Hydrogen in a lens-shaped cavity

Hard paraboloids keep an electron to r + z < 6 and r − z < 12, with H = −½∇² − 1/r, in atomic units. Enclose E, the lowest level with L_z = 2, in the 3D continuum.

Bounds are rounded outwards (lower ones down, upper ones up), as are the least and greatest ratios before they are added. Gaps come from the printed numbers.

The cavity runs from z = −6 to 3, so the free atom gives E ≥ −1/18. The ball of radius 3 about the nucleus fits inside, so a local-energy bound in it gives E ≤ 1.293. The ball of radius 9 contains the cavity, so a local-energy bound in it gives E ≥ 0.01400.

With ξ = r + z, η = r − z and ψ = (x + iy)² f(ξ)g(η), r(H − ε)ψ/ψ = α(ξ) + β(η) − 1, where
  αf = −ξf″ − 3f′ − ½εξf,
  βg = −ηg″ − 3g′ − ½εηg.
For positive f and g that vanish at the wall, min α + min β ≥ 1 proves E ≥ ε, and max α + max β ≤ 1 proves E ≤ ε, since (H − ε)ψ/ψ then has one sign (Barta). Put ξ = 6t in f and η = 12t in g, with derivatives in t from now on. When a quotient's numerator and denominator are expanded in t^j(1 − t)^(n − j), it is a weighted mean of the ratios of their coefficients.

At ε = 0.16:
  αf = −(1/6)t f″ − 0.5f′ − 0.48t f, and a finite α needs f″(1) = −3f′(1),
  f = (1 − t)(24 − 19t + 2t² + t³) = 24 − 43t + 21t² − t³ − t⁴,
  α = (21.5 − 18.02t + 5.12t² − 0.96t³ − 0.48t⁴)/(24 − 19t + 2t² + t³),
  with ratios 21.5/24 ≈ 0.89583, 67.98/77 ≈ 0.88286, 80.06/89 ≈ 0.89955, 41.22/44 ≈ 0.93682, 7.16/8 ≈ 0.89500.
  3βg = −0.25t g″ − 0.75g′ − 2.88t g, and a finite β needs g″(1) = −3g′(1),
  g = (1 − t)(16 + 7t − 12t² − 8t³ + 9t⁴ − 2t⁵) = 16 − 9t − 19t² + 4t³ + 17t⁴ − 11t⁵ + 2t⁶,
  β = (6.75 − 1.33t + 9.59t² − 37.69t³ + 47.04t⁴ − 25.92t⁵ + 5.76t⁶)/[3(16 + 7t − 12t² − 8t³ + 9t⁴ − 2t⁵)],
  with ratios 6.75/48 ≈ 0.14063, 39.17/309 ≈ 0.12676, 104.19/789 ≈ 0.13205, 122.37/1002 ≈ 0.12213, 79.46/669 ≈ 0.11877, 27.3/225 ≈ 0.12133, 4.2/30 ≈ 0.14000.
Since 0.8828 + 0.1187 > 1, E ≥ 0.16.

At ε = 0.18:
  αf = −(1/6)t f″ − 0.5f′ − 0.54t f,
  f = (1 − t)(12 − 9t + t³) = 12 − 21t + 9t² + t³ − t⁴,
  α = (10.5 − 7.98t + 0.86t² − 0.54t⁴)/(12 − 9t + t³),
  with ratios 10.5/12 ≈ 0.8750, 34.02/39 ≈ 0.8723, 39.92/45 ≈ 0.8871, 19.78/22 ≈ 0.8991, 2.84/4 ≈ 0.7100.
  3βg = −0.25t g″ − 0.75g′ − 3.24t g,
  g = (1 − t)(3 + 2t − 3t² − t³ + t⁴) = 3 − t − 5t² + 2t³ + 2t⁴ − t⁵,
  β = (0.75 + 1.03t − 3.23t² + 0.97t³ + 3.24t⁴ − 3.24t⁵)/[3(3 + 2t − 3t² − t³ + t⁴)],
  with ratios 0.75/9 ≈ 0.0833, 4.78/51 ≈ 0.0937, 8.39/105 ≈ 0.0799, 4.96/96 ≈ 0.0517, 3.36/39 ≈ 0.0862, −0.48/6 ≈ −0.0800.
Since 0.900 + 0.094 < 1, E ≤ 0.18.

Polynomials fitted to flatten α and β do better, and are checked exactly. Numerical solutions guide the fits and each ε. The ranges are taken at ε ≈ E, and gaps are relative to the rise 0.222 above the free level. Degree 2 gave no enclosure.
degree | range of α | range of β | lower | upper | relative gap | seconds
3 | 0.054 | 0.25 | 0.15 | 0.32 | 0.77 | 0.2
4 | 0.016 | 0.038 | 0.159 | 0.174 | 0.068 | 0.2
6 | 8.1e-5 | 0.0010 | 0.16592 | 0.16620 | 0.0013 | 0.1
8 | 2.2e-7 | 1.3e-5 | 0.1660604 | 0.1660637 | 1.5e-5 | 0.2
11 | 1.4e-11 | 8.3e-9 | 0.1660620381 | 0.1660620403 | 9.9e-9 | 0.2
α and β approach the separation constants 0.8909 and 0.1091 (uncertified).

Varying the limit on r + z:
limit on r + z | lower | upper
4.2 | 0.304425 | 0.304426
5.4 | 0.201747 | 0.201748
6 | 0.166062 | 0.166063
8.4 | 0.077779 | 0.077780